Limits on short-range order in an alloy on the bcc lattice

The infinite bcc lattice consists of the integer points (x, y, z) with all three coordinates even or all odd, with metric R² = x² + y² + z². A fraction θ of the sites hold solute atoms (n = 1), and the rest host atoms (n = 0). Each symmetry class of pairs has a mean P = ⟨nᵢnⱼ⟩ and a Warren–Cowley parameter α = (P − θ²)/(θ − θ²).

class | R² | example | pairs per site
1 | 3 | (0,0,0) to (1,1,1) | 4
2 | 4 | (0,0,0) to (2,0,0) | 3
4 | 11 | (0,0,0) to (3,1,1) | 12

Bound α₄ from both sides, over all arrangements with (θ, α₁, α₂) = (1/5, 0.75, 0.5), (1/3, −0.15, −0.2), (1/4, −0.3, −0.05), (2/5, −0.6, 0.6), (2/5, −0.5, 0.35), (1/2, 0.6, 0.8), (1/3, 0.75, 0.75), (1/2, −0.05, −0.2) or (1/4, −0.15, 0.1).

An inequality that holds in every state of a small cluster can be averaged over all the cluster's symmetry images. That makes it a linear constraint on the moments (θ, P₁, P₂, P₄) in any configuration, periodic or not. Below, a, b, c, … are the values on a cluster's sites, in order, and brackets give the classes of their pairs. Coexisting domains of periodic structures attain any weighted mean of their moments.

For (1/5, 0.75, 0.5), P = (1 + 4α)/25.
Trivially P₁ ≥ 0, so α₁ ≥ −1/4. Let I be solute atoms only at (0,0,0), (3,1,1), (1,3,1), (−2,2,2), (1,1,3), (3,3,3), with periods (4,4,0), (4,0,4), (0,4,4) (32-site cell, space group Fd-3m), with moments (3/16, 0, 0, 1/16). Let II be solute atoms only where x ≡ 0 mod 2 (2-site cell, B2 order), with moments (1/2, 0, 1/2, 0). The mixture (24/25) I + (1/25) II attains it.
On the pair a (0,0,0), b (1,1,1) [in class 1], L₁ = ⟨a(1−b)⟩ = θ − P₁ ≥ 0.
P₁ = θ − L₁ ≤ 1/5, so α₁ ≤ 1. Let III be the pure host, with moments (0, 0, 0, 0). Let IV be the pure solute, with moments (1, 1, 1, 1). The mixture (4/5) III + (1/5) IV attains it.

Now fix α₁ = 0.75, so that P₁ = 4/25.
On the triangle a (0,0,0), b (2,0,0), c (1,1,1) [ac, bc in class 1; ab in 2], the integer N = a+b−c has ⟨N⟩ = θ and ⟨N²⟩ = 3θ − 4P₁ + 2P₂, so N(N−1) ≥ 0 gives L₂ = θ − 2P₁ + P₂ ≥ 0.
P₂ = 2P₁ + L₂ − θ ≥ 3/25, so α₂ ≥ 1/2. Let V be solute atoms only where x + y + z ≡ 0, 1 mod 4 (4-site cell, B32 order), with moments (1/2, 1/4, 0, 1/4). The mixture (18/25) III + (4/25) V + (3/25) IV attains it.
On (0,0,0), (2,0,0) [in class 2], L₃ = ⟨b(1−a)⟩ = θ − P₂ ≥ 0.
P₂ = θ − L₃ ≤ 1/5, so α₂ ≤ 1. The mixture (19/25) III + (2/25) II + (4/25) IV attains it.

Now fix α₂ = 0.5, so that P₁ = 4/25 and P₂ = 3/25.
On a (−2,0,0), b (0,0,0), c (0,2,0), d (1,−1,1), e (−1,1,1), f (1,1,1), g (0,0,2) [ae, bd, be, bf, ce, cf, dg, eg, fg in 1; ab, bc, bg, df, ef in 2; ac, ag, cg, de in a further class 3, with R² = 8; ad, af, cd in 4], N = a−b−c+d+e+f−g has ⟨N⟩ = θ and ⟨N²⟩ = 7θ − 14P₁ + 6P₂ + 2P₄, so N(N−1) ≥ 0 gives L₄ = 3θ − 7P₁ + 3P₂ + P₄ ≥ 0.
P₄ = 7P₁ + L₄ − 3θ − 3P₂ ≥ 4/25, so α₄ ≥ 3/4. The mixture (18/25) III + (4/25) V + (3/25) IV attains it.
On (0,0,0), (0,2,0), (3,1,1) [ab in 2; ac, bc in 4], (a+b−c)(a+b−c−1) ≥ 0 gives L₅ = θ + P₂ − 2P₄ ≥ 0.
P₄ = (θ + P₂ − L₅)/2 ≤ 4/25, so α₄ ≤ 3/4. The mixture (18/25) III + (4/25) V + (3/25) IV attains it. That forces α₄ = 3/4.

For (1/3, −0.15, −0.2), P = (1 + 2α)/9, so P₁ = 7/90 and P₂ = 1/15.
On the tetrahedron a (3,1,−1), b (0,0,0), c (0,2,0), d (3,1,1) [ad, bc in 2; ab, ac, bd, cd in 4], N = a+b+c+d has ⟨N⟩ = 4θ and ⟨N²⟩ = 4θ + 4P₂ + 8P₄, so (N−1)(N−2) ≥ 0 gives L₆ = 1 − 4θ + 2P₂ + 4P₄ ≥ 0.
P₄ = (4θ + L₆ − 1 − 2P₂)/4 ≥ 1/20, so α₄ ≥ −11/40. Let VI be solute atoms only where x + y + z ≡ 0 mod 4 (4-site cell, D0₃ order), with moments (1/4, 0, 0, 0). Let VII be solute atoms only where x + y − z ≡ 0, 1, 2 mod 8 (8-site cell, space group R-3m), with moments (3/8, 3/16, 1/8, 1/16). The mixture (5/9) VI + (2/9) VII + (7/90) II + (13/90) V attains it.
On a (0,0,0), b (2,0,0), c (0,2,0), d (−1,−1,1), e (1,−1,1), f (−1,1,1), g (3,1,1), k (1,3,1), l (0,0,2), m (2,0,2), o (0,2,2), add these lines, whose means follow the arrows:
  8(b + c + m + o) + 5(g + k) → 42θ
  8(ad + dl) + 3(ae + af + bg + ck + el + fl + gm + ko) → 40P₁
  8(al + bm + co + de + df) − 3(ab + ac + lm + lo) → 28P₂
  −5(ag + ak + bk + cg + gl + go + kl + km) − 8(bd + bf + cd + ce + dm + do + eo + fm) → −104P₄
  5(eg + fk) + 2gk − 3(am + ao + bl + cl) → 0, in class 3
Over 2¹¹ states the least sum is 0, so L₇ = 21θ + 20P₁ + 14P₂ − 52P₄ ≥ 0.
P₄ = (21θ + 20P₁ + 14P₂ − L₇)/52 ≤ 427/2340, so α₄ ≤ 167/520. Let VIII be solute atoms only where x − 4y + z ≡ 0, 2 mod 12 (6-site cell, space group C2/m), with moments (1/3, 1/24, 1/9, 1/6). Let IX be solute atoms only where x + y + z ≡ 0 mod 3 (3-site cell, space group P-3m1), with moments (1/3, 1/12, 0, 1/6). Let X be solute atoms only at (0,0,−2), (0,0,0), (2,0,0), (−2,2,0), (0,2,0), (−1,1,1), (1,3,1), (3,3,1), (0,−2,2), (2,0,2), (2,2,2), (1,−1,3), (−1,1,3), (1,1,3), (−1,3,3), (1,1,5), with periods (4,4,0), (4,0,4), (0,4,4) (32-site cell, space group R-3m), with moments (1/2, 11/64, 1/4, 21/64). The mixture (28/405) III + (13/45) VIII + (68/135) IX + (56/405) X only reaches 43/144. These bounds on α₄ span 40% of a lone pair's range, −1/2 to 1.

For (1/4, −0.3, −0.05), P = (1 + 3α)/16, so P₁ = 1/160 and P₂ = 17/320.
Trivially P₄ ≥ 0, so α₄ ≥ −1/3. Let XI be solute atoms only at (1,1,−1), (0,0,0), (1,−1,1), (−1,1,1), (1,1,1), (3,3,1), (3,1,3), (−1,3,3), (1,3,3), with periods (4,4,0), (4,0,4), (0,4,4) (32-site cell, space group Fm-3m), with moments (9/32, 1/16, 1/8, 0). The mixture (3/32) III + (29/40) VI + (1/10) XI + (13/160) II attains it.
On a (−1,1,−1), b (1,1,−1), c (0,0,0), d (2,0,0), e (0,2,0), f (2,2,0), g (−1,1,1), k (1,1,1), add:
  −2(b + c + e + k) → −8θ
  2(ac + ae + bc + bd + be + bf + cg + ck + dk + eg + ek + fk) → 24P₁
  3(ag + df) + 2(bk + ce) → 10P₂
  −2(ad + af + dg + fg) → −8P₄
Over 2⁸ states the least sum is −2, so L₈ = 1 − 4θ + 12P₁ + 5P₂ − 4P₄ ≥ 0.
P₄ = (1 − 4θ + 12P₁ + 5P₂ − L₈)/4 ≤ 109/1280, so α₄ ≤ 29/240. Let XII be solute atoms only at (0,0,0), (4,0,0), (2,2,0), (2,4,0), (2,0,2), (2,0,4), with periods (3,3,3), (3,−3,3), (−3,3,3) (27-site cell, space group Im-3m), with moments (2/9, 0, 1/27, 2/27). Let XIII be solute atoms only where z ≡ 0 mod 3 (3-site cell, C11b order), with moments (1/3, 0, 2/9, 1/9). Let XIV be solute atoms only where x + y + z ≡ 0, 2 mod 5 (5-site cell, space group R-3m), with moments (2/5, 1/20, 1/5, 1/5). The mixture (45/64) XII + (13/80) VI + (3/320) XIII + (1/8) XIV only reaches 1/12. These bounds on α₄ span 34% of a lone pair's range, −1/3 to 1.

For (2/5, −0.6, 0.6), P = (4 + 6α)/25, so P₁ = 2/125 and P₂ = 38/125.
Trivially P₄ ≥ 0, so α₄ ≥ −2/3. The mixture (161/625) VI + (88/625) XI + (24/625) VII + (352/625) II only reaches −197/300.
On a (1,−1,−1), b (−1,1,−1), c (1,1,−1), d (0,0,0), e (2,0,0), f (0,2,0), g (2,2,0), k (−1,−1,1), l (1,−1,1), m (−1,1,1), o (1,1,1), p (0,0,2), r (2,0,2), s (0,2,2), add:
  3(a + b + g + k + r + s) − 3(c + d + e + f + l + m + o + p) → −6θ
  3(ce + cf + el + fm + lp + mp) + 2(ae + bf + cd + cg + dl + dm + eo + fo + kp + lr + ms + op) + ad + bd + dk + go + or + os → 48P₁
  co + de + df + dp + lo + mo − (ac + al + bc + bm + eg + er + fg + fs + kl + km + pr + ps) → −6P₂
  −(af + ap + be + bp + cr + cs + ek + fk + gl + gm + ls + mr) − 2(ag + ar + bg + bs + kr + ks) → −24P₄
  cl + cm + ef + ep + fp + lm − (ao + bo + dg + dr + ds + ko) → 0, in class 3
Over 2¹⁴ states the least sum is −6, so L₉ = 1 − θ + 8P₁ − P₂ − 4P₄ ≥ 0.
P₄ = (1 − θ + 8P₁ − P₂ − L₉)/4 ≤ 53/500, so α₄ ≤ −9/40. Let XV be solute atoms only where 3x − z ≡ 0, 2 mod 8 (4-site cell, space group Imma), with moments (1/2, 1/8, 1/3, 7/24). The mixture (66/125) XIII + (3/25) XIV + (34/125) II + (2/25) XV attains it. These bounds on α₄ span 27% of a lone pair's range, −2/3 to 1. They rule out α₄ = 0.

For (2/5, −0.5, 0.35), P = (4 + 6α)/25, so P₁ = 1/25 and P₂ = 61/250.
P₄ = (4θ + L₆ − 1 − 2P₂)/4 ≥ 7/250, so α₄ ≥ −11/20. The mixture (44/125) VI + (12/125) VII + (58/125) II + (11/125) V attains it.
P₄ = (1 − θ + 8P₁ − P₂ − L₉)/4 ≤ 169/1000, so α₄ ≤ 3/80. The mixture (69/250) XIII + (27/50) XIV + (2/25) II + (13/125) XV attains it. These bounds on α₄ span 35% of a lone pair's range, −2/3 to 1.

For (1/2, 0.6, 0.8), P = (1 + α)/4, so P₁ = 2/5 and P₂ = 9/20.
On (−2,0,0), (0,0,0), (1,1,1) [bc in 1; ab in 2; ac in 4], (a−b+c)(a−b+c−1) ≥ 0 gives L₁₀ = θ − P₁ − P₂ + P₄ ≥ 0.
P₄ = P₁ + P₂ + L₁₀ − θ ≥ 7/20, so α₄ ≥ 2/5. Let XVI be solute atoms only where x − z ≡ 0, 2 mod 8 (4-site cell, space group Cmme), with moments (1/2, 3/8, 1/3, 5/24). The mixture (23/80) III + (1/8) II + (3/10) XVI + (23/80) IV attains it.
On a cluster of 14 sites, optimized weights (not listed), checked on all 2¹⁴ states, give L₁₁ = 59θ + 69P₁ − 19P₂ − 109P₄ ≥ 0.
P₄ = (59θ + 69P₁ − 19P₂ − L₁₁)/109 ≤ 971/2180, so α₄ ≤ 426/545. The mixture (109/300) III + (11/50) XV + (4/75) X + (109/300) IV only reaches 39/50. These bounds on α₄ span 19% of a lone pair's range, −1 to 1. They rule out α₄ = 0.

For (1/3, 0.75, 0.75), P = (1 + 2α)/9, so P₁ = 5/18 and P₂ = 5/18.
P₄ = P₁ + P₂ + L₁₀ − θ ≥ 2/9, so α₄ ≥ 1/2. The mixture (35/72) III + (1/36) II + (1/3) XVI + (11/72) IV attains it.
On a cluster of 15 sites, optimized weights (not listed), checked on all 2¹⁵ states, give L₁₂ = 23θ + 16P₁ + 15P₂ − 54P₄ ≥ 0.
P₄ = (23θ + 16P₁ + 15P₂ − L₁₂)/54 ≤ 293/972, so α₄ ≤ 185/216. The mixture (5/9) III + (5/54) IX + (8/81) X + (41/162) IV only reaches 41/48. These bounds on α₄ span 24% of a lone pair's range, −1/2 to 1. They rule out α₄ = 0.

For (1/2, −0.05, −0.2), P = (1 + α)/4, so P₁ = 19/80 and P₂ = 1/5.
On a (0,0,0), b (2,0,0), c (0,2,0), d (2,2,0), e (−1,−1,1), f (1,−1,1), g (3,−1,1), k (−1,1,1), l (3,1,1), m (1,3,1), o (0,0,2), p (2,0,2), r (0,2,2), s (2,2,2), add:
  −4(a + b + c + d + m + o + p + r + s) − 5(e + g + k + l) → −56θ
  −(ae + ak + bg + bl + eo + gp + ko + lp) − 2(af + bf + fo + fp) → −16P₁
  4(ao + bp) + 2(cr + ds + ek + gl) → 16P₂
  3(ag + al + be + bk + ep + go + kp + lo) + 2(am + bm + ce + cf + cl + df + dg + dk + er + fr + fs + gs + ks + lr + mo + mp) → 56P₄
Over 2¹⁴ states the least sum is −20, so L₁₃ = 5 − 14θ − 4P₁ + 4P₂ + 14P₄ ≥ 0.
P₄ = (14θ + 4P₁ + L₁₃ − 5 − 4P₂)/14 ≥ 43/280, so α₄ ≥ −27/70. Let XVII be solute atoms only where x + y + z ≡ 0, 1, 2 mod 6 (6-site cell, space group P-3m1), with moments (1/2, 1/4, 1/6, 1/6). Let XVIII be solute atoms only at (0,0,−2), (1,1,−1), (0,−2,0), (0,0,0), (2,0,0), (2,2,0), (1,−1,1), (1,1,1), (3,1,1), (3,3,1), (0,−2,2), (2,0,2), (2,2,2), (3,1,3), (−1,3,3), (1,3,3), with periods (4,4,0), (4,0,4), (0,4,4) (32-site cell, space group R-3m), with moments (1/2, 21/64, 1/4, 11/64). The mixture (7/90) II + (5/6) XVII + (4/45) XVIII only reaches −23/60.
P₄ = (23θ + 16P₁ + 15P₂ − L₁₂)/54 ≤ 61/180, so α₄ ≤ 16/45. Let XIX be host atoms only where x + y + z ≡ 0 mod 3 (3-site cell, space group P-3m1), with moments (2/3, 5/12, 1/3, 1/2). The mixture (2/5) IX + (4/15) X + (3/10) XIX + (1/30) IV only reaches 7/20. These bounds on α₄ span 37% of a lone pair's range, −1 to 1.

For (1/4, −0.15, 0.1), P = (1 + 3α)/16, so P₁ = 11/320 and P₂ = 13/160.
Trivially P₄ ≥ 0, so α₄ ≥ −1/3. The mixture (3/32) III + (53/160) VI + (11/20) XI + (1/40) II attains it.
On a cluster of 17 sites, optimized weights (not listed), checked on all 2¹⁷ states, give L₁₄ = 121θ + 160P₁ + 42P₂ − 292P₄ ≥ 0.
P₄ = (121θ + 160P₁ + 42P₂ − L₁₄)/292 ≤ 3133/23360, so α₄ ≤ 1673/4380. The mixture (31/120) III + (111/160) VIII + (1/32) IX + (1/60) X only reaches 49/144. These bounds on α₄ span 54% of a lone pair's range, −1/3 to 1.

The searches whose results were kept took 5 s.